Lowest energy at 10 flux quanta per cell in a hexagonal lattice with plane group p3

A spinless charge in the infinite plane has H = (−i∇ − A)² + V, with

V = 0.05 C₁ + 0.05 C₂ − 0.05 C₃
C₁ = sin x − sin y − sin(x − y)
C₂ = sin(2x − y) − sin(x − 2y) − sin(x + y)
C₃ = cos 2x + cos 2y + cos(2x − 2y)

The coordinates are the phases bᵢ·r of the cell's reciprocal basis, so ∇² = ∂x² + ∂x∂y + ∂y², with energies in units of ħ²b₁²/2m. Reciprocal vectors G = (h, j) have integer entries, and |G|² = h² + hj + j². Lengths are in units of 1/b₁. The field B = curl A is uniform, and B times the cell's area is 2π × 10. Bound the bottom E₀ of the spectrum.

Bounds are rounded outwards (lower ones down, upper ones up) unless marked ≈, and the factors exp(−X/2) and √(1 − exp(−X)) below are rounded up. Percentages come from the printed numbers.

The cell's area is 4π²/√0.75, so B ≈ 1.37832224, and without V the Landau levels are (2n + 1)B. Term by term V ≥ −(0.05×3 + 0.05×3 + 0.05×3) = −0.45, and subdividing the cell proves V ≥ v = −0.208. Hence E₀ ≥ B + v ≥ 1.1703. By the diamagnetic inequality, E₀ is also at least its value with no field, which plane waves put above −0.0059. To mix the two, let K = (−i∇ − A)² ≥ B and write H = 0.9K + (0.1K + V). The bracket is at least the bottom of −0.1∇² + V, which plane waves put above −0.0447. So E₀ ≥ 0.9B − 0.0447 ≥ 1.1957, better than either.

Let P project on the lowest Landau level. It turns a wave exp(iG·r) into exp(−X/2) times a unitary, with X = |G|²/2B. These are the waves of V and V²:

wave | G² | sum of coefficients' sizes ≤ | X | exp(−X/2) ≤
C₁ | 1 | 3 | 0.363 | 0.835
C₂ | 3 | 3 | 1.088 | 0.581
C₃ | 4 | 3 | 1.451 | 0.485
C₄ = cos x + cos y + cos(x − y) | 1 | 3 | 0.363 | 0.835
C₆ = cos(3x − y) + cos(2x − 3y) + cos(x + 2y) | 7 | 3 | 2.54 | 0.281
C₇ = sin(3x − y) − sin(2x − 3y) − sin(x + 2y) | 7 | 3 | 2.54 | 0.281
C₈ = cos(3x − 2y) + cos(2x + y) + cos(x − 3y) | 7 | 3 | 2.54 | 0.281
C₁₀ = cos 3x + cos 3y + cos(3x − 3y) | 9 | 3 | 3.26 | 0.196
C₁₁ = sin 3x − sin 3y − sin(3x − 3y) | 9 | 3 | 3.26 | 0.196
C₁₂ = cos(4x − 2y) + cos(2x − 4y) + cos(2x + 2y) | 12 | 3 | 4.35 | 0.114
C₁₃ = sin(4x − y) − sin(3x − 4y) − sin(x + 3y) | 13 | 3 | 4.72 | 0.095
C₁₄ = sin(4x − 3y) − sin(3x + y) − sin(x − 4y) | 13 | 3 | 4.72 | 0.095
C₁₅ = cos 4x + cos 4y + cos(4x − 4y) | 16 | 3 | 5.804 | 0.055

So ‖PVP‖ ≤ 0.15×0.835 + 0.15×0.581 + 0.15×0.485 = 0.28515. Each wave leaks out of the level with amplitude √(1 − exp(−X)), so the squared coupling to higher levels is at most (0.15×0.552 + 0.15×0.815 + 0.15×0.876)² ≤ 0.1132. It's also at most ‖PV²P‖, and
V² = 0.01125 + 0.0025 C₁ + 0.00125 C₃ − 0.0025 C₄ − 0.0025 C₆ + 0.005 C₇ + 0.0025 C₈ + 0.0025 C₁₀ − 0.0025 C₁₁ + 0.00125 C₁₂ − 0.0025 C₁₃ − 0.0025 C₁₄ + 0.00125 C₁₅
makes that at most 0.01125 + 0.0075×0.835 + 0.00375×0.485 + 0.0075×0.835 + 0.0075×0.281 + 0.015×0.281 + 0.0075×0.281 + 0.0075×0.196 + 0.0075×0.196 + 0.00375×0.114 + 0.0075×0.095 + 0.0075×0.095 + 0.00375×0.055 ≤ 0.0391. The two blocks of H are at least B − 0.28515 ≥ 1.09317 and 3B + v ≥ 3.92696. The 2×2 matrix with that diagonal and squared coupling 0.0391 gives E₀ ≥ 1.0794, which is no improvement. From above, the level's Gaussian state damps each wave by exp(−X). Centred at (1, 1/3)π, where C₁ ≈ −1.73, C₂ ≈ −0.87 and C₃ ≈ 0, it gives E₀ ≤ 1.3035.

The unitaries for (1, 0) and (0, 1) commute up to exp(±2πi × 1/10), so they reduce to 10×10 clock and shift matrices, times phases exp(iθ₁) and exp(iθ₂). Now let P keep N levels. At each θ, Ritz's method gives an upper bound. Any E < (2N + 1)B + v is a lower one if no eigenvalue falls below it on subtracting [PV²P − (PVP)²]/[(2N + 1)B + v − E] (Schur). The best state's energy is stationary in θ, so a grid of half-spacing δ misses it by at most ½Σ|V(G)|(|h| + |j|)²δ² ≈ 1.30δ², an allowance that the lower bounds include.

N | (2N + 1)B + v | E₀ ≥ | E₀ ≤ | width/(B − E₀) | allowance for θ | time
1 | 3.93 | 1.2887 | 1.2902 | 1.7% | 4.9×10⁻⁶ | 2.4 s
2 | 6.68 | 1.28914 | 1.28949 | 0.39% | 4.9×10⁻⁶ | 3.3 s
4 | 12.20 | 1.289228 | 1.289269 | 0.046% | 4.9×10⁻⁶ | 5.3 s
8 | 23.22 | 1.2892312 | 1.2892362 | 0.0056% | 4.9×10⁻⁶ | 23 s

So 1.2892312 ≤ E₀ ≤ 1.2892362, and the lattice lowers the energy by between 0.0890860 and 0.0890911. The lowest level's upper bound alone finds 99% of the proved 0.0890860. At other fields:

flux quanta | B | E₀ | B − E₀
0 | 0 | [−0.0059, −0.0058] | [0.0058, 0.0059]
5 | 0.68916 | [0.6205, 0.6208] | [0.0683, 0.0687]
10 | 1.37832224 | [1.2892312, 1.2892362] | [0.0890860, 0.0890911]
20 | 2.75664 | [2.6347, 2.6349] | [0.1217, 0.1220]